Lowest energy at 5 flux quanta per cell in a rectangular lattice with plane group p2gg

A spinless charge in the infinite plane has H = (−i∇ − A)² + V, with

V = 0.6 C₁ − 0.4 C₂
C₁ = cos x cos y
C₂ = sin x sin 2y

The coordinates are the phases bᵢ·r of the cell's reciprocal basis, so ∇² = ∂x² + 0.5∂y², with energies in units of ħ²b₁²/2m. Reciprocal vectors G = (h, j) have integer entries, and |G|² = h² + 0.5j². Lengths are in units of 1/b₁. The field B = curl A is uniform, and B times the cell's area is 2π × 5. Bound the bottom E₀ of the spectrum.

Bounds are rounded outwards (lower ones down, upper ones up) unless marked ≈, and the factors exp(−X/2) and √(1 − exp(−X)) below are rounded up. Percentages come from the printed numbers.

The cell's area is 4π²/√0.5, so B ≈ 0.5626977, and without V the Landau levels are (2n + 1)B. Term by term V ≥ −(0.6×1 + 0.4×1) = −1, and subdividing the cell proves V ≥ v = −0.626. Hence E₀ ≥ B + v ≥ −0.064. By the diamagnetic inequality, E₀ is also at least its value with no field, which plane waves put above −0.072. To mix the two, let K = (−i∇ − A)² ≥ B and write H = 0.7K + (0.3K + V). The bracket is at least the bottom of −0.3∇² + V, which plane waves put above −0.204. So E₀ ≥ 0.7B − 0.204 ≥ 0.189, better than either.

Let P project on the lowest Landau level. It turns a wave exp(iG·r) into exp(−X/2) times a unitary, with X = |G|²/2B. These are the waves of V and V²:

wave | G² | sum of coefficients' sizes ≤ | X | exp(−X/2) ≤
C₁ | 1.5 | 1 | 1.333 | 0.514
C₂ | 3 | 1 | 2.67 | 0.264
C₃ = cos 2y | 2 | 1 | 1.777 | 0.412
C₄ = cos 2x | 4 | 1 | 3.55 | 0.170
C₅ = sin 2x sin y | 4.5 | 1 | 4.00 | 0.136
C₆ = cos 2x cos 2y | 6 | 1 | 5.33 | 0.070
C₇ = cos 4y | 8 | 1 | 7.11 | 0.029
C₈ = sin 2x sin 3y | 8.5 | 1 | 7.55 | 0.023
C₉ = cos 2x cos 4y | 12 | 1 | 10.7 | 0.005

So ‖PVP‖ ≤ 0.6×0.514 + 0.4×0.264 = 0.414. Each wave leaks out of the level with amplitude √(1 − exp(−X)), so the squared coupling to higher levels is at most (0.6×0.859 + 0.4×0.965)² ≤ 0.813. It's also at most ‖PV²P‖, and
V² = 0.13 + 0.09 C₃ + 0.05 C₄ − 0.12 C₅ + 0.09 C₆ − 0.04 C₇ − 0.12 C₈ + 0.04 C₉
makes that at most 0.13 + 0.09×0.412 + 0.05×0.17 + 0.12×0.136 + 0.09×0.07 + 0.04×0.029 + 0.12×0.023 + 0.04×0.005 ≤ 0.203. The two blocks of H are at least B − 0.414 ≥ 0.1486 and 3B + v ≥ 1.0620. The 2×2 matrix with that diagonal and squared coupling 0.203 gives E₀ ≥ −0.037, which is no improvement. From above, the level's Gaussian state damps each wave by exp(−X). Centred at (0, 1)π, where C₁ ≈ −1.00 and C₂ ≈ 0, it gives E₀ ≤ 0.405.

The unitaries for (1, 0) and (0, 1) commute up to exp(±2πi × 1/5), so they reduce to 5×5 clock and shift matrices, times phases exp(iθ₁) and exp(iθ₂). Now let P keep N levels. At each θ, Ritz's method gives an upper bound. Any E < (2N + 1)B + v is a lower one if no eigenvalue falls below it on subtracting [PV²P − (PVP)²]/[(2N + 1)B + v − E] (Schur). The best state's energy is stationary in θ, so a grid of half-spacing δ misses it by at most ½Σ|V(G)|(|h| + |j|)²δ² ≈ 3.00δ², an allowance that the lower bounds include.

N | (2N + 1)B + v | E₀ ≥ | E₀ ≤ | width/(B − E₀) | allowance for θ | time
1 | 1.06 | 0.237 | 0.346 | 43% | 0.00041 | 1.8 s
2 | 2.19 | 0.292 | 0.331 | 15% | 0.00041 | 0.98 s
4 | 4.44 | 0.3066 | 0.3109 | 1.7% | 4.5×10⁻⁵ | 1.9 s
8 | 8.94 | 0.30765 | 0.30778 | 0.051% | 4.5×10⁻⁵ | 3.6 s
20 | 22.44 | 0.307661 | 0.307708 | 0.018% | 4.5×10⁻⁵ | 20 s

So 0.307661 ≤ E₀ ≤ 0.307708, and the lattice lowers the energy by between 0.254989 and 0.255037. The lowest level's upper bound alone finds 85% of the proved 0.254989. At other fields:

flux quanta | B | E₀ | B − E₀
0 | 0 | [−0.072, −0.071] | [0.071, 0.072]
3 | 0.3376 | [0.145, 0.147] | [0.190, 0.193]
5 | 0.5626977 | [0.307661, 0.307708] | [0.254989, 0.255037]
10 | 1.1254 | [0.758, 0.760] | [0.365, 0.368]